Ranking 5 shapes of H₄³⁺

Shape I: Sites 1–4 are fixed in the xy plane at (0,0), (0,2), (1,1) and (3,1), with x in units of 1.1 and y in units of 1.1√3.
Shape II: Sites 1–4 are fixed at (0,0,1), (1,1,0), (2,2,1) and (3,3,2), in units of 2.2/√3.
Shape III: Sites 1–4 are fixed at (0,0,0), (0,1,1), (1,1,2) and (2,2,2), in units of 2.2/√2.
Shape IV: Sites 1–4 are fixed in the xy plane at (0,0), (2,0), (3,1) and (5,1), with x in units of 1.1 and y in units of 1.1√3.
Shape V: Sites 1–4 are fixed at (0,1,0), (1,0,1), (2,1,2) and (3,2,1), in units of 2.2/√3.
Each site holds a proton. An electron in ℝ³ has H = −½Δ − Σ Zᵢ/rᵢ in atomic units, Zᵢ being the 4 charges and rᵢ its distances to them. How do I, II, III, IV and V rank by the ground energy E, and by E + U with the nuclear repulsion U?

Bounds are rounded outwards (lower ones down, upper ones up). Differences and the percentage come from the printed bounds.

First, each one's point group, its repulsion, and the upper bound from an atomic orbital exp(−Zᵢrᵢ) on the best site:
I (D₃h): U = 3/2.2 + 3/√14.52 is in [2.150932, 2.150933]. Site 3 feels the potential 3/2.2 ≈ 1.36, and gives E ≤ −1.81.
II (Cs): U = 3/2.2 + 1/√(38.72/3) + 1/4.4 + 1/√(91.96/3) is in [2.049878, 2.049879]. Site 3 feels the potential 2/2.2 + 1/3.59 ≈ 1.19, and gives E ≤ −1.65.
III (C₂): U = 3/2.2 + 2/√14.52 + 1/√29.04 is in [2.074067, 2.074068]. Site 2 feels the potential 2/2.2 + 1/3.81 ≈ 1.17, and gives E ≤ −1.63.
IV (C₂h): U = 3/2.2 + 2/√14.52 + 1/√33.88 is in [2.060302, 2.060303]. Site 2 is as in III.
V (C₂): U = 3/2.2 + 2/√(38.72/3) + 1/√(53.24/3) is in [2.157717, 2.157718]. Site 2 feels the potential 2/2.2 + 1/3.59 ≈ 1.19, and gives E ≤ −1.65.

By Lieb's monotonicity theorem, E can't fall if none of the 6 distances shrinks.
E(III) ≤ E(IV): going from one to the other stretches R₁₄ from 5.39 to 5.82.
E(V) ≤ E(II): going from one to the other stretches R₁₄ from 4.21 to 5.54 and R₂₄ from 3.59 to 4.4.
E(V) ≤ E(III): going from one to the other stretches R₁₃ from 3.59 to 3.81, R₁₄ from 4.21 to 5.39 and R₂₄ from 3.59 to 3.81.

Write E = −k²/2. Relative to −½Δ + k²/2, each k/rᵢ has the eigenvalue 1/n on the nth shell of Sturmians (hydrogen orbitals with exponent k) about its site. Raising these to 1/(N+1) past shell N can only strengthen the attraction, and dropping them only weaken it, so finite matrices enclose E (Birman–Schwinger). The table has these enclosures, and how many of the 10 pairs they order.
N | I | II | III | IV | V | by E | by E+U | time
2 | [−2.20, −1.29] | [−2.18, −1.21] | [−2.18, −1.23] | [−2.18, −1.22] | [−2.19, −1.28] | 0 | 0 | 40 ms
4 | [−1.91, −1.80] | [−1.83, −1.64] | [−1.84, −1.66] | [−1.84, −1.65] | [−1.88, −1.74] | 0 | 0 | 50 ms
6 | [−1.885, −1.857] | [−1.786, −1.741] | [−1.801, −1.760] | [−1.796, −1.752] | [−1.845, −1.812] | 7 | 3 | 0.1 s
8 | [−1.879, −1.865] | [−1.778, −1.758] | [−1.794, −1.775] | [−1.788, −1.769] | [−1.839, −1.823] | 7 | 4 | 0.3 s
12 | [−1.8754, −1.8709] | [−1.7728, −1.7666] | [−1.7888, −1.7830] | [−1.7829, −1.7769] | [−1.8347, −1.8296] | 10 | 7 | 3.5 s

N = 12 leaves open I/II, I/IV, II/IV in E + U. The ground state is invariant under its point group, and the same shells give a floor ρ under the second invariant level. So an invariant Gaussian trial function with variance σ² has Temple's E ≥ ⟨H⟩ − σ²/(ρ − ⟨H⟩).
I: 101 functions (1.9 s) give E ≤ ⟨H⟩ ≤ −1.8737242 and σ² ≤ 3.11×10⁻⁵; with ρ = −1.13, E(I) ≥ −1.8737242 − 3.11×10⁻⁵/0.7437242 ≥ −1.873767.
II: 328 functions (5.5 s) give E ≤ ⟨H⟩ ≤ −1.770516 and σ² ≤ 2.71×10⁻⁵; with ρ = −1.52, E(II) ≥ −1.770516 − 2.71×10⁻⁵/0.250516 ≥ −1.77063.
IV: 164 functions (2.7 s) give E ≤ ⟨H⟩ ≤ −1.7806658 and σ² ≤ 2.65×10⁻⁵; with ρ = −1.24, E(IV) ≥ −1.7806658 − 2.65×10⁻⁵/0.5406658 ≥ −1.780715.

With the best bounds above, the differences in E are V − I in [0.0390, 0.0442], III − V in [0.040, 0.052], IV − III in [0.0022, 0.0082] and II − IV in [0.01003, 0.01020]. So I < V < III < IV < II. The widest enclosure is 5.6% of the least difference between I and II, 0.1030942. Despite a smaller U, I binds the electron better than V. The single orbitals wrongly put II below III and II below IV. The differences in E + U are II − I in [0.00203, 0.00220], IV − II in [0.00022, 0.00039], III − IV in [0.0056, 0.0115] and V − III in [0.031, 0.043]. So I < II < IV < III < V. I beats II, I beats III and I beats IV in spite of more repulsion.